The vertical singlet–triplet gap of NHCHCHCHCHCHCHNH, by partitioning

C₆H₈N₂ is the planar all-trans zigzag NH–CH–CH–CH–CH–CH–CH–NH, numbered 1 to 8 in that order. Its chain bonds lie in the yz plane at ±30° to +y, with the even atoms towards +z, and all its angles are 120°, with the zigzag continued by the H on N1 and the H on N8. Its bonds, and their symmetric copies, are N1–C2 = 1.28, C2–C3 = 1.46, C3–C4 = 1.36, C4–C5 = 1.45, N–H = 1.01 and C–H = 1.09 Å. Ĥ is the Coulomb Hamiltonian of 8 π electrons (50 more are frozen) in 8 orbitals: π₁² π₂² π₃² π₄² of Hartree–Fock (RHF) in cc-pVDZ, and the 4 virtual π combinations closest to the STO-3G space. Its rounded integrals define a finite-basis problem, not the continuum one. Energies are in mEh, with totals counted from E(RHF) = −340.719 Eh. The Fock levels are π₁ −499 (15% each on C4 and C5), π₂ −472 (21% each on C2 and C7), π₃ −409 (19% each on N1 and N8), π₄ −308 (24% each on C3 and C6), π₅ 133 (18% each on C3 and C6), π₆ 245 (19% each on C2 and C7), π₇ 345 (21% each on C2 and C7) and π₈ 408 (21% each on C4 and C5). Percentages are uncertified weights of orbitals on atoms and, below, of vectors in excitations i → a of the RHF determinant (only the largest are listed). The active orbitals are then relaxed to minimize the mean energy of the two states below (CASSCF), and keep their names.

Bound G = E(triplet) − E(singlet) between the lowest states of each spin in these orbitals (labels in C₂h), from growing sets of perturbatively selected configurations. Bounds are rounded outwards. Widths are taken from the printed bounds; other table entries, intermediate steps and diagnostics use unrounded values.

As an exception, the bounds on G come from the printed bounds on the two energies. The Ritz bound U is rounded up.

Each set starts from the heaviest configuration in its spin's lowest state, as found by an untimed diagonalization. The kept configurations give a Ritz bound U, with residual r. Replacing Ĥ's block among the others by anything smaller gives a lower bound, as a small Schur complement. Two choices are a flat floor q, and a scaled diagonal U + κ(D − U), with D each configuration's mean energy. The best q and κ are found from that whole block, and proved by Cholesky factorizations. For small r, the scaled bound is usually about U − e₂/κ, where e₂ = Σr²/(D − U) is the second-order correction.

The singlet (900 ¹Ag states) starts from RHF's occupations. Its largest second-order terms are 7.97 (π₄² → π₅²), 7.36 (π₃ π₄ → π₅ π₆) and 5.37 (π₁ π₄ → π₅ π₈). With a residual norm of 279.82 and q = 85, the flat bound is 44.56 − √(40.44² + 279.82²) ≈ −238.2.
kept | ms | U | ‖r‖ | q | flat bound | e₂ | κ | scaled bound | state that limits κ
1 | 580 | 4.2 | 280 | 85 | −238.2 | 88.9 | 0.13 | −222.1 | 29% π₄² → π₅²
6 | 580 | −23.8 | 267 | 189 | −213.2 | 71.4 | 0.26 | −197.3 | 12% π₂ π₄ → π₅²
20 | 610 | −61.2 | 217 | 196 | −204.5 | 41.2 | 0.30 | −180.6 | 10% π₂ π₄ → π₅²
78 | 580 | −102.8 | 128 | 290 | −169.5 | 10.3 | 0.39 | −136.4 | 5.2% π₂² π₄ → π₅² π₆
175 | 990 | −111.3 | 84.3 | 403 | −134.8 | 3.87 | 0.44 | −121.8 | 3.5% π₂² π₄ → π₅² π₆
405 | 1700 | −115.3 | 45.5 | 658 | −118.6 | 1.06 | 0.53 | −117.7 | 2.5% π₃² π₄ → π₆² π₈
With 175 kept, the scaled bound is 5.2 under the uncertified −116.618, and the flat one 18. Plain U − e₂ is no bound: with 1 kept it gives −84.7, above that −116.618.

The triplet (1184 ³Bu states) starts from π₄ → π₅. Left outside is a state that is 34% π₂ → π₅, too low for a useful κ. With a residual norm of 272.25 and q = 86, the flat bound is 109.58 − √(23.58² + 272.25²) ≈ −163.7.
kept | ms | U | ‖r‖ | q | flat bound | e₂ | κ | scaled bound | state that limits κ
1 | 950 | 133.2 | 272 | 86 | −163.7 | – | – | – | 34% π₂ → π₅
6 | 1600 | 79.5 | 249 | 166 | −134.2 | 66.9 | 0.17 | −105.4 | 32% π₂ → π₅
30 | 1200 | 51.0 | 223 | 190 | −139.3 | 48.4 | 0.27 | −88.1 | 36% π₂ → π₅
81 | 1100 | 15.0 | 163 | 216 | −121.1 | 21.6 | 0.36 | −53.3 | 5.9% π₂ π₃ → π₅ π₇
222 | 1200 | −6.4 | 109 | 275 | −108.1 | 7.91 | 0.44 | −32.7 | 2.8% π₁ π₂ π₃ π₄ → π₅² π₇ π₈
533 | 2400 | −14.2 | 68.9 | 474 | −28.7 | 2.73 | 0.56 | −20.3 | 3.6% π₁ π₂ π₃ π₄ → π₅ π₆ π₈²
With 222 kept, the scaled bound is 15 under the uncertified −17.857, and the flat one 90. Plain U − e₂ is no bound: with 6 kept it gives 12.6, above that −17.857. Ignoring the signs outside the kept 222, as Gershgorin's discs do, would cut κ from 0.44 to −1.06.

Factorizations show that no other symmetry of either spin in this space falls below its bound. Row by row, with the better lower bound, G lies in [−167.9, 355.3], [−81.6, 276.8], [−26.9, 231.6], [49.5, 151.4], [78.6, 115.4] and [95.0, 103.5]. The last is [2.58, 2.82] eV, with a width of 8.6% of the uncertified |G| = 98.76 mEh. In this space the singlet is lower, as row 4 is the first to show.

Varying N1–C2, with new orbitals and about 45% kept:
N1–C2 | singlet | energy | triplet | energy | G
1.10 Å | ¹Ag, 86% RHF's occupations | [4.0, 5.2] | ³Bu, 78% π₄ → π₅ | [115.0, 117.8] | [109.8, 113.8]
1.28 Å | ¹Ag, 82% RHF's occupations | [−117.7, −115.3] | ³Bu, 71% π₄ → π₅ | [−20.3, −14.2] | [95.0, 103.5]
1.40 Å | ¹Ag, 77% RHF's occupations | [−86.2, −83.0] | ³Bu, 63% π₄ → π₅ | [−5.9, 0.4] | [77.1, 86.6]
1.50 Å | ¹Ag, 71% RHF's occupations | [−32.3, −28.6] | ³Bu, 56% π₄ → π₅ | [29.1, 35.7] | [57.7, 68.0]

So G falls at each step from 1.10 Å to 1.50 Å.